Three different atoms in a one-dimensional trap

Atoms A, B and C of masses 2, 6 and 3 move on a continuous line, each in a harmonic trap with ħ = ω = 1. Pairs repel by gδ(x − x′), with g(AB) = 2, g(AC) = 0.5 and g(BC) = 10. E is the lowest level of even parity of the internal motion, without the centre of mass's ½.

Bounds are rounded outwards (lower ones down, upper ones up). Gaps come from the printed numbers.

In mass-scaled coordinates this is a plane oscillator, where a pair of reduced mass μ makes a δ line of strength γ = g√μ: 2√(3/2) = 2.4495 for AB, 0.5√(6/5) = 0.54772 for AC and 10√2 = 14.142 for BC. Each ordering fills a wedge of angle φ, with cos²φ = (3/2) × (6/5)/2² = 9/20 (47.87°) for BAC, cos²φ = (3/2) × 2/6² = 1/12 (73.22°) for ABC and cos²φ = (6/5) × 2/3² = 4/15 (58.91°) for ACB. Free levels are 1, 3, 3, 3, 5, 5, 5, 5, …, and hard cores on all three pairs give 1 + 180°/73.22° in ABC, so 1 ≤ E ≤ 3.459.

In the free state with (0, 0) quanta along and across AB, √π V = 2.4495 + 0.54772 + 14.142 ≈ 17.139, so first order estimates 1 + 17.139/√π = 10.670, beyond even the hard-core value.

Weinstein weakens each line by letting it act on only n Hermite modes. With G their free resolvent, each negative eigenvalue of 1/γ + G(ε) is a level lifted above ε. Take ε = 2.3 and the mode exp(−x²/2), which leaves 1.8 for the motion across. On one line G = Γ(−0.65)/2Γ(−0.15) = 0.2641. Between lines √π G = Σⱼ C(2j, j) 4⁻ʲ cos²ʲφ/(2j + 1 − ε):
AB and AC: −1/1.3 + (9/40)/0.7 + (243/3200)/2.7 + (729/25600)/4.7 + 0.0112/6.7 + …, so the whole series gives G = −0.2320
AB and BC: −1/1.3 + (1/24)/0.7 + (1/384)/2.7 + (5/27648)/4.7 + 1.32×10⁻⁵/6.7 + …, so G = −0.3998
AC and BC: −1/1.3 + (2/15)/0.7 + (2/75)/2.7 + (4/675)/4.7 + (14/10125)/6.7 + …, so G = −0.3201.
On AB, AC and BC, 1/γ + G = [[0.4082 + 0.2641, −0.2320, −0.3998], [−0.2320, 1.8257 + 0.2641, −0.3201], [−0.3998, −0.3201, 0.0707 + 0.2641]], with eigenvalues −0.0049, 0.937 and 2.16. Of one free level under 2.3, none can stay, so E ≥ 2.3. At 2.35, [[0.722, −0.202, −0.381], [−0.202, 2.139, −0.296], [−0.381, −0.296, 0.384]] lifts zero of one, too few.

Rayleigh–Ritz with polynomials in each wedge's polar coordinates gives upper bounds. Gaps are relative to the shift from 1, about 1.74.
n | trial functions | lower | upper | gap | time
1 | 7 | 2.30 | 2.88 | 33% | 0.13 s
2 | 19 | 2.706 | 2.745 | 2.2% | 0.14 s
4 | 61 | 2.7376 | 2.7434 | 0.33% | 0.16 s
8 | 127 | 2.7420 | 2.7434 | 0.080% | 0.21 s
16 | 271 | 2.74299 | 2.74338 | 0.022% | 0.43 s
32 | 433 | 2.74326 | 2.74338 | 0.0069% | 1.1 s
So 2.74326 ≤ E ≤ 2.74338. Eight modes give 2.097 without AB (whose trial ⟨V⟩ is 0.228), 2.445 without AC (whose trial ⟨V⟩ is 0.225) and 1.815 without BC (whose trial ⟨V⟩ is 0.068).

The same methods enclose the other low levels of this symmetry.
level | free | bounds (lower at n = 8) | all cores hard
second | 3 | [3.268719, 3.268744] | 1 + 180°/58.91° ≈ 4.056 in ACB
third | 3 | [4.150411, 4.150448] | 1 + 180°/47.87° ≈ 4.760 in BAC
fourth | 3 | [4.6465, 4.6509] | 3 + 180°/73.22° ≈ 5.458 in ABC
fifth | 5 | [5.242076, 5.242149] | 1 + 360°/73.22° ≈ 5.917 in ABC
sixth | 5 | [5.531146, 5.531153] | 3 + 180°/58.91° ≈ 6.056 in ACB

Scaling all couplings:
g(AB), g(AC), g(BC) | lower at n = 16 | upper
0.2, 0.05, 1 | 1.636534 | 1.636592
1, 0.25, 5 | 2.38823 | 2.38859
4, 1, 20 | 3.10323 | 3.10351
20, 5, 100 | 3.422311 | 3.422342